The transverse-field Ising model on a polyhedron of 5 triangles and 7 pentagons, at Γ = 0.5

With Pauli matrices on 15 sites, H = C − Γ Σ Xᵢ and C = Σ J ZᵢZⱼ over 25 bonds:
J = 2 on 6–7, 6–14, 7–8, 8–9, 9–10, 10–11, 11–12, 12–13, 13–15, 14–15
J = −1 on 1–2, 1–5, 1–8, 2–3, 2–10, 3–4, 3–12, 4–5, 4–15, 5–6, 7–9, 7–14, 9–11, 11–13, 13–14
Bound the lowest energy E₀.

Bounds are rounded outwards (lower ones down, upper ones up), and the values g(b) are rounded down before they are summed. Errors come from the printed bounds.

C is least, −35, in 2 configurations, such as {7,9,11,13,14} down. So −35 − 15×0.5 = −42.5 ≤ E₀ ≤ −35. Give each site half of its bonds' energy, of size at most ½Σ|J|. Xᵢ anticommutes with that, so E₀ ≥ −5×√(0.5² + 1.5²) − 5×√(0.5² + 2.5²) − 5×√(0.5² + 3²) ≥ −35.861.

No off-diagonal element is positive, so E₀ ≥ min Hψ/ψ over configurations, for any ψ > 0 (Barta). Take ψ = r^(C/2) with r = 0.594. If flipping site i raises C by 2bᵢ, then Hψ/ψ = Σ g(bᵢ) with g(b) = −b/2 − 0.5×0.594ᵇ, which is at least −3.022 at b = 6, −2.537 at 5, −2.063 at 4, −1.605 at 3, −1.177 at 2, −0.797 at 1, −0.5 at 0, −0.342 at −1, −0.418 at −2, −0.886 at −3, −2.017 at −4, −4.262 at −5, −8.383 at −6. The worst configuration at 9 of the 26 values of C:
C | configurations | down spins of the worst | Hψ/ψ
−35 | 2 | {7,9,11,13,14} | 5g(6) + 5g(5) + 5g(3) ≥ −35.82
−29 | 10 | {1,7,9,11,13,14} | 5g(6) + 4g(5) + 3g(3) + 2g(1) + g(−3) ≥ −32.553
−27 | 10 | {1,2,7,9,11,13,14} | 5g(6) + 3g(5) + 3g(3) + 2g(1) + 2g(−1) ≥ −29.814
−23 | 40 | {7,9,11,13} | 2g(6) + 3g(5) + 2g(4) + 5g(3) + 2g(1) + g(−6) ≥ −35.783
−15 | 580 | {1…6,8,10} | 2g(6) + 3g(5) + 3g(3) + 2g(2) + 2g(1) + g(−2) + 2g(−5) ≥ −31.36
−11 | 1020 | {7,9,13} | g(5) + 2g(4) + 5g(3) + g(2) + 4g(1) + 2g(−6) ≥ −35.819
−5 | 2780 | {2,7,9,13} | g(5) + 2g(4) + 2g(3) + g(2) + 5g(1) + g(−1) + g(−3) + 2g(−6) ≥ −33.029
3 | 3370 | {1,2,3,4,6,7,8,10} | g(5) + g(4) + g(3) + g(2) + 3g(1) + g(0) + 2g(−1) + g(−2) + g(−3) + 2g(−5) + g(−6) ≥ −29.168
19 | 10 | {1,2,4} | 4g(−1) + 5g(−2) + 3g(−3) + 3g(−5) ≥ −18.902
The other 17 values of C give at least −33.61, so Barta's bound is E₀ ≥ −35.82.

The eigenvector certifies −35.43809 ≤ E₀ ≤ −35.43808. It has mean X ≈ 0.12, and weight ≈ 0.94 on the 2 minima of C. Optimized Barta and Rayleigh bounds, with sizes counted after symmetry, and errors from that upper end relative to the 0.43808 that it gains below −35:
  log ψ ∝ C (1 parameter): −35.819 (87%) and −35.267 (39%)
  a weight per bond (4 parameters): −35.557 (27%) and −35.347 (21%)
  + ZᵢZⱼ at distance 2 (10 parameters): −35.451 (2.9%) and −35.4309 (1.6%)
  + all ZᵢZⱼ (15 parameters): −35.4462 (1.9%) and −35.4345 (0.82%)
  + any function of each bᵢ (20 parameters, 0.3 s): −35.43890 (0.19%) and −35.43759 (0.11%)
Minimizing ⟨H⟩ subject only to ⟨O†O⟩ ≥ 0 needs no enumeration. It gives −35.499 (14%; 48 moments) with O spanned by 1 and single Paulis, −35.499 (14%; 113 moments) with bond ZZ too and −35.43831 (0.053%; 803 moments, 1 s) with all bond strings.

The two simple lower bounds at other fields, each retuned:
Γ | anticommutation ≥ | r | Barta ≥ | E₀ ≤
0.25 | −35.22 | 0.53 | −35.27 | −35.10
1 | −38.29 | 0.674 | −37.70 | −36.75
3 | −57.51 | 0.838 | −55.23 | −51.40
10 | −154.30 | 0.9492 | −152.86 | −151.45